Is there a gap in a qubit chain with the moves 0001 ↔ 1001 and 0100 ↔ 0111?

Each site of an infinite chain has the states |0⟩, |1⟩, and H = Σhᵢ, where hᵢ acts on 4 consecutive sites as P₁ + 3P₂ + (1/2)P₃, with orthogonal projectors on
P₁: |0001⟩ − 2|1001⟩
P₂: |0100⟩ + 2|0111⟩
P₃: the span of |1011⟩, |1110⟩
Bound Δ, the infimum of the positive spectrum over all finite defects and domain walls between zero-energy states.

All bounds are rounded outwards (lower ones down, upper ones up). The percentage width comes from the printed bounds, as does the percentage after “at least”, which is rounded down.

Up to period 3, the repeating patterns on which no term acts are 0, 1 and 01.

Upper bounds. H maps a finite defect in such patterns only to other shapes and positions of it, and any positive level among these is at least Δ. A search of hundreds of defects for low levels gave these examples:
- …111 01 000… and …111 0111 000… form a closed class, which stays in place. On it 10H = [[11,12], [12,39]]. Here the lowest level is (25 − 2√85)/10 ≤ 0.6561.
- …111 000… cannot move. On it H = 1/2.
- …1010 000… and …0101 11 000… form a closed class, which stays in place. On it 5H = [[3,6], [6,17]]. Here the lowest level is (10 − √85)/5 ≤ 0.1561.
- …000 1010… reaches more than 1000 shapes. Keeping 3, 10, 40, 200, 1000 of them, always adding the narrowest neighbour (widths up to 3, 8, 11, 15, 20), and minimizing ⟨H²⟩/⟨H⟩, which ignores zero modes, gives Δ ≤ 0.412, 0.0747, 0.0385, 0.0335, 0.0333.

On 5 sites, h₁+h₂ splits the strings on which it acts into connected classes:
00001 01001 01111: [[1,−2,0], [−2,7,6], [0,6,12]]/5, characteristic polynomial x(25x² − 100x + 63), eigenvalues 0, (10 − √37)/5, (10 + √37)/5
00010 10010 (and 2 more with this spectrum): [[1,−2], [−2,4]]/5, eigenvalues 0, 1
00100 00111: [[3,6], [6,12]]/5, eigenvalues 0, 3
01000 01110 (and 1 more with this spectrum): [[6,12], [12,29]]/10, characteristic polynomial 10x² − 35x + 3, eigenvalues (35 − √1105)/20, (35 + √1105)/20
01011 (and 5 more with this spectrum): 1/2

On 7 sites, h₁+h₂+h₃+h₄ has these lowest classes:
0000010 0010010 0011110 (and 4 more with this spectrum): [[2,−4,0], [−4,14,12], [0,12,29]]/10, characteristic polynomial 50x³ − 225x² + 166x − 3, eigenvalues 0.0185, 0.905, 3.58
0000100 0000111 0100100 0100111 0111100 0111111: [[8,12,−4,0,0,0], [12,26,0,−4,0,0], [−4,0,20,12,12,0], [0,−4,12,38,0,12], [0,0,12,0,29,0], [0,0,0,12,0,24]]/10, eigenvalues 0.0149, 0.876, 1.89, 3.15, …
0100001 0101001 0101111 0110001 0111001: [[8,−4,0,0,12], [−4,14,12,0,0], [0,12,29,0,0], [0,0,0,2,−4], [12,0,0,−4,37]]/10, characteristic polynomial 2500x⁵ − 22500x⁴ + 62325x³ − 52800x² + 11939x − 480, eigenvalues 0.0510, 0.271, 0.930, 3.57, …
1000010 1010010 1011110: [[1,−2,0], [−2,7,6], [0,6,17]]/5, characteristic polynomial (x − 1)(25x² − 100x + 3), eigenvalues (10 − √97)/5, 1, (10 + √97)/5
1100010 1110010 (and 1 more with this spectrum): [[2,−4], [−4,13]]/10, characteristic polynomial 10x² − 15x + 1, eigenvalues (15 − √185)/20, (15 + √185)/20

Lower bounds. Let εₘ be the least nonzero level of m consecutive terms with open ends. Terms more than 3 apart commute, so their products are ≥ 0, and ‖h‖ ≤ 3. Squaring the block and adding its translates, as Knabe did, then gives Δ ≥ (mεₘ − 3² × 3)/(m − 3), which no length below makes positive. More flexibly, a semidefinite program makes Σᵢⱼhᵢhⱼ/(m − |i − j|) − γΣhᵢ/m + Y⊗1 − 1⊗Y ≥ 0 on the block, where Y acts on the excited states of m − 1 terms, within each class of strings that they connect. Over all translates Y cancels and only distant products are missing, so H² ≥ γH and Δ ≥ γ.
m | largest matrix | εₘ ≥ | in the class of | unknowns in Y | γ | seconds
4 | 6 | 0.0149 | 0000100 | 65 | fails (≈ −0.82) | 0.07
5 | 9 | 0.0114 | 00000001 | 196 | fails (≈ −0.50) | 0.1
6 | 12 | 0.0114 | 000000001 | 528 | fails (≈ −0.21) | 0.3
7 | 18 | 0.0114 | 0000000001 | 1372 | 0.00829 | 2
8 | 27 | 0.0114 | 00000000011 | 3520 | 0.0217 | 11
9 | 36 | 0.0114 | 100000000011 | 8971 | 0.0299 | 105

What mattered at m = 7. Each version of that inequality is limited by a worst block state (uncertified), whose products at distance 0, 1, … add up to about the best γ, in units of its energy. With Y = 0 it has ≈0, ≈0, 14, 15, 1, 35, 35% of its energy on successive terms (averaged over degenerate states), whereas Y forces equal shares.
version | % of its energy in the leading parts of h | products by distance | γ
Y = 0 | P₁: 70, P₂: 28, P₃: 2 | 1.548, 0.123, −0.134, −2.201, ≈0, ≈0, ≈0 | none
no products beyond distance 3 | P₃: 74, P₂: 20, P₁: 6 | 1.043, −0.755, 0.009, −0.598 | none
full | P₁: 46, P₃: 44, P₂: 10 | 0.9876, −0.1800, −0.1879, −0.6879, 0.0189, 0.0329, 0.0248 | 0.00829

So 0.0299 ≤ Δ ≤ 0.0333, a width of 10% of the upper bound. The level ε₉ ≤ 0.0115, with ≈0, ≈0, ≈0, 11, 57, 14, 1, 17, ≈0% of its energy on successive terms, lies at least 61% below Δ: the ends put it inside the bulk gap.